6 repelling beads joined by 6 springs into a ring of 3 with pendant beads

Classical beads a to f move in three dimensions. Each of the springs ab, bc, bd, cd, cf, de has the energy r²/2, and each of the 15 pairs of beads adds 1/r³, r being their distance. Springs can cross. Enclose the lowest energy E₀.

Bounds are rounded outwards (lower ones down, upper ones up), the best c down, and energies in other dimensions up. Gaps come from the printed bounds.

For any w > 0, 1/r³ ≥ m(w) − wr²/2 with m = (5/2)(w/3)^(3/5), and equality at w = 3/r⁵. Giving each pair a weight w leaves Σ m(w) plus a quadratic form in the positions, with the matrix Ω = L − L(w), where L is the springs' graph Laplacian and L(w) that of the weights. So Ω ⪰ 0 proves E₀ ≥ Σ m(w).

Equal weights. The degrees are 1, 3, 3, 3, 1, 1, and det(λ − L) = λ(λ − 2)(λ² − 5λ + 3)². Its lowest nonzero root, 0.6972, must cover the eigenvalue 6w of L(w), so w = 0.1162 and E₀ ≥ 5.33.

Paths. There are 6, 6, 3 pairs at graph distances D = 1, 2, 3. Try w = c/D⁵. By Cauchy–Schwarz a pair's r² is at most D times the sum of r² along a shortest path, so it loads each spring there by c/D⁴, shared equally among such paths. The loads, divided by c, are
ab cf de: 1 + 2/16 + 2/81 = 1.1497
bc bd cd: 1 + 2/16 + 1/81 = 1.1373
Loads up to 1 keep Ω ⪰ 0, so c ≈ 0.8698. The unrounded c gives m ≈ 1.1894, 0.1487, 0.0441 and E₀ ≥ 8.160. Testing Ω directly allows c = 0.8832, for 8.2356.

Free weights. E is convex in the Gram matrix of the beads, so its minimum in 5 dimensions is easy to find, and its unrounded distances give the best w, here rounded down.
pairs | D | r | w | m
ab cf de | 1 | 1.286 | 0.854 | 1.17636
bc bd cd | 1 | 1.282 | 0.865 | 1.18543
ac ad be bf ce df | 2 | 2.480 | 0.0319 | 0.16366
ae af ef | 3 | 3.509 | 0.00563 | 0.05781
Ω has the diagonal 0.071, 0.352, 0.352, 0.352, 0.071, 0.071, and exact elimination finds only the positive pivots 0.07, 0.05, 0.245, 0.005, 0.0002. So E₀ ≥ 8.2407. Weights of 14 digits (<0.01 s) give 8.2429248, and with the best of 150 descents in 3D,
8.2429248 ≤ E₀ ≤ 8.2429249.

Relative to the upper bound, the gap is 35% with equal weights, 1.0% with paths, 0.089% with the best c and under 0.0001% with free weights. The relaxed optimum spans 2 dimensions (numerically), with Σx² = 6.98, 6.98 along its principal axes. In a ground state the form ½ Σ Ω_ij x_i·x_j of the 14-digit weights can't exceed their gap, 1×10⁻⁷. Past its lowest 3, the eigenvalues of that Ω exceed 0.16, so the squared distances from a plane sum to at most 2×10⁻⁶. In 1D the best found is 12.743.